Inner projections for two electrons on a sphere

Two electrons on the surface of a sphere in ℝ³ have H = −½(∇₁² + ∇₂²) + V, with V = 5/r along the chord r, for unit radius. For a radius of 5 bohr the energy is E/25 hartree. E is the lowest level of symmetry ¹D°, whose states are functions of r times (x₁y₂ − x₂y₁)(z₁ − z₂) + (x₁z₂ − x₂z₁)(y₁ − y₂).

Bounds are rounded outwards (lower ones down, upper ones up). Gaps come from the printed numbers.

Write the state as f(r) times the free state with orbital momenta 1 and 2. On f, H = 4 + K + V, and means ⟨…⟩ have the weight r⁵(4 − r²) on [0, 2]. Here Krᵏ = ¼k(k + 8) rᵏ − k(k + 4) rᵏ⁻², so Kr = −5/r + (9/4)r and Kr² = −12 + 5r². Its levels are 0, 5, 12, … ⟨Krᵏ⟩ = 0 and ⟨r⟩ = 32/21 give ⟨r⁻¹⟩ = 24/35, ⟨r²⟩ = 12/5, ⟨r³⟩ = 128/33, ⟨r⁴⟩ = 32/5 and ⟨r⁵⟩ = 1536/143.

Schwarz's inequality gives V ≥ |g⟩⟨g|/⟨g²/V⟩ for any g. Choosing g = (K − ε)f makes this weaker repulsion solvable: it lifts as many of K's levels above ε as the quadratic form G = ⟨fg⟩ + ⟨g²/V⟩ has negative directions. Try f = 1 + r, with Kf = −5/r + (9/4)r and 1/V = r/5:
⟨f²⟩ = ⟨1 + 2r + r²⟩ = 1 + 64/21 + 12/5 = 677/105
⟨f Kf⟩ = ⟨−5/r − 5 + (9/4)r + (9/4)r²⟩ = −24/7 − 5 + 24/7 + 27/5 = 2/5
⟨rf²⟩ = ⟨r + 2r² + r³⟩ = 32/21 + 24/5 + 128/33 = 3928/385
⟨rf Kf⟩ = ⟨−5 − 5r + (9/4)r² + (9/4)r³⟩ = −5 − 160/21 + 27/5 + 96/11 = 1742/1155
⟨r(Kf)²⟩ = ⟨25/r − (45/2)r + (81/16)r³⟩ = 120/7 − 240/7 + 216/11 = 192/77.
So G ≈ 0.89870 − 7.0509ε + 2.0405ε², negative from 0.133 to 3.323. Hence E − 4 ≥ 3.322. This f has the exact cusp, so (K + V)f = 5 + (9/4)r, with mean 3.32644 and variance 0.0142. Temple's bound with the free level 5 is 3.317.

At ε = 3.324, one level must be lifted:
f = 1 + 1.1r + 0.099r²
g = −5.5/r − 4.512 − 1.1814r + 0.165924r²
⟨fg⟩ ≈ ⟨−5.5/r − 10.562 − 6.6891r − 1.580304r² + 0.0655578r³ + 0.016426476r⁴⟩ ≈ −27.959658
⟨g²/V⟩ ≈ ⟨6.05/r + 9.9264 + 6.6707088r + 1.7671579r² − 0.020318443r³ − 0.078409045r⁴ + 0.0055061548r⁵⟩ ≈ 27.959554.
G ≈ −0.000104 < 0, so E − 4 ≥ 3.324. Bazley's projection on 1, 2, 4, 8 and 16 of K's eigenfunctions gives 3.281, 3.3194, 3.32360, 3.323991 and 3.3240153.

Building f from the first n of 1, r, r², …, with Rayleigh–Ritz in the same, encloses E − 4. Gaps are relative to V's shift of this level, about 3.32.
n | lower | upper | gap | time
2 | 3.32370 | 3.32419 | 0.015% | 10 ms
3 | 3.3240155 | 3.3240168 | 3.9×10⁻⁵% | 10 ms
4 | 3.324016490 | 3.324016501 | 3.3×10⁻⁷% | 10 ms
So 7.324016490 ≤ E ≤ 7.324016501.